Bounds on ground-state correlations in the spinless model with two repulsions on the triangular tube at n = 5/9

Spinless fermions move on an infinite one-dimensional lattice with sites A, B and C in each cell. Each cell's bonds, with the far end's cell offset in brackets, are of three types:
  α (legs): A–A(1), B–B(1), C–C(1), with t = 1, V = 6
  β (rungs): A–B, A–C, B–C, with t = 0.5, V = 3
  γ (farther pairs): A–B(1), A–C(1), B–A(1), B–C(1), C–A(1), C–B(1), with t = 0, V = 1.5
Each site has eight bonds.

  H = Σ_bonds [−t T_ij + V n_i n_j],

with T_ij = c†_i c_j + h.c. and n_i = c†_i c_i. There are n = 5/9 fermions per site, or 5/3 per cell, and e is the ground-state energy per site. What can be proved about ⟨n(A0) n(B1)⟩ and ⟨T(A0,A1)⟩ and about other local means, in any ground state averaged over the translations and point symmetries of H? Sites are named by position, so B1 is site B of cell 1.

Bounds and proved ranges are rounded outwards (lower ends down, upper ends up), and a tiny safety margin can shift even round values. Percentages and ratios come from the printed numbers.

The state's expectation values (moments) have the given density, and obey four more kinds of constraint. Minimizing and maximizing a mean over all symmetric moments that do so is a semidefinite program, whose dual certifies the range.

Positivity: ⟨O†O⟩ ≥ 0 for every O on one bond, and for all linear combinations of the following. Operators are taken from windows: those of radius 0 to 5, counted in bonds, around the site A0 hold 1, 9, 15, 21, 27 and 33 sites. The largest supplies c_i. That of radius 1 supplies n_i; c†_i c_j; c_i c_j; ñ_i c_j; ñ_i c_l. Here a pair i, j is a bond; l is two bonds from i; ñ_i = n_i − ½. Adjoints are included. Positivity is also imposed for all O on the sites A0 B0 C0 A1 B1 C1. These involve 276 moments and give e ≥ 2.045.

Energy: a ground state lies below every trial state. Uncorrelated sites, filled at random, have energy 100/27. A Hartree–Fock state in a doubled cell (densities that differ by up to 0.75 on equivalent sites) gives e ≤ 2.254. Matrix-product states of bond dimension 16 and 40 give e ≤ 2.190 and 2.180. So the moments' energy is held below 2.180.

Stationarity: ⟨[H, O]⟩ = 0 for every number-conserving O. A search among O of low degree gave four independent equations with no new moments.

Stability: the state is a ground state of H − μN for some chemical potential μ, so ⟨O†[H − μN, O]⟩ ≥ 0. This is imposed for linear combinations of one-site operators from the window of radius 1. Since μ is unknown, they have to conserve N. For Hermitian O it is the sum rule ⟨[O, [H, O]]⟩ ≥ 0:
  O = n(A0) gives ⟨T(A0,B0)⟩ + 2⟨T(A0,A1)⟩ ≥ 0.

The table has the proved ranges as constraints are added, and then as some are weakened again.
constraints | ⟨n(A0) n(B1)⟩ | ⟨T(A0,A1)⟩ | seconds
single bonds and energy | 0.111 to 0.556 | −0.889 to 0.889 | <0.1
positivity and energy | 0.148 to 0.394 | 0.251 to 0.610 | 3
+ stationarity | 0.150 to 0.394 | 0.252 to 0.610 | 3
+ stability | 0.150 to 0.394 | 0.252 to 0.610 | 3
all four, with the mean-field ceiling 2.254 | 0.129 to 0.399 | 0.172 to 0.625 | 3
no energy ceiling | 0.112 to 0.556 | −0.001 to 0.636 | 2
no energy ceiling and no stability | 0.112 to 0.556 | −0.636 to 0.636 | 2
For ⟨n(A0) n(B1)⟩, stationarity narrows the range hardly at all. With no ceiling it is 1.8 times as wide. For ⟨T(A0,A1)⟩, stationarity narrows the range hardly at all. With no ceiling it is 1.8 times as wide, and there stability cuts 50% of the range.

With all constraints, the proved ranges are these, beside uncertified values.
mean | bonds apart | proved range | best trial state | mean field
⟨T(A0,A1)⟩ | 1 | 0.252 to 0.610 | 0.408 | 0.355
⟨T(A0,B0)⟩ | 1 | −0.117 to 0.261 | 0.079 | 0.111
⟨T(A0,B1)⟩ | 1 | −0.138 to 0.089 | −0.009 | 0.00003
⟨T(A0,B2)⟩ | 2 | −0.185 to 0.156 | −0.042 | −0.092
⟨T(A0,A2)⟩ | 2 | −0.212 to 0.146 | −0.056 | −0.092
⟨n(A0) n(B1)⟩ | 1 | 0.150 to 0.394 | 0.286 | 0.170
⟨n(A0) n(B0)⟩ | 1 | 0.222 to 0.460 | 0.323 | 0.441
⟨n(A0) n(A1)⟩ | 1 | 0.111 to 0.175 | 0.133 | 0.139
⟨n(A0) n(B2)⟩ | 2 | 0.202 to 0.483 | 0.336 | 0.443
⟨n(A0) n(A2)⟩ | 2 | 0.319 to 0.517 | 0.421 | 0.445

The ranges prove, for instance, ⟨n(A0) n(B0)⟩ > ⟨n(A0) n(A1)⟩. They exclude none of the mean-field values. The energy itself is known to 8.9% of the 1.524 gained over the uncorrelated sites: 2.045 ≤ e ≤ 2.180.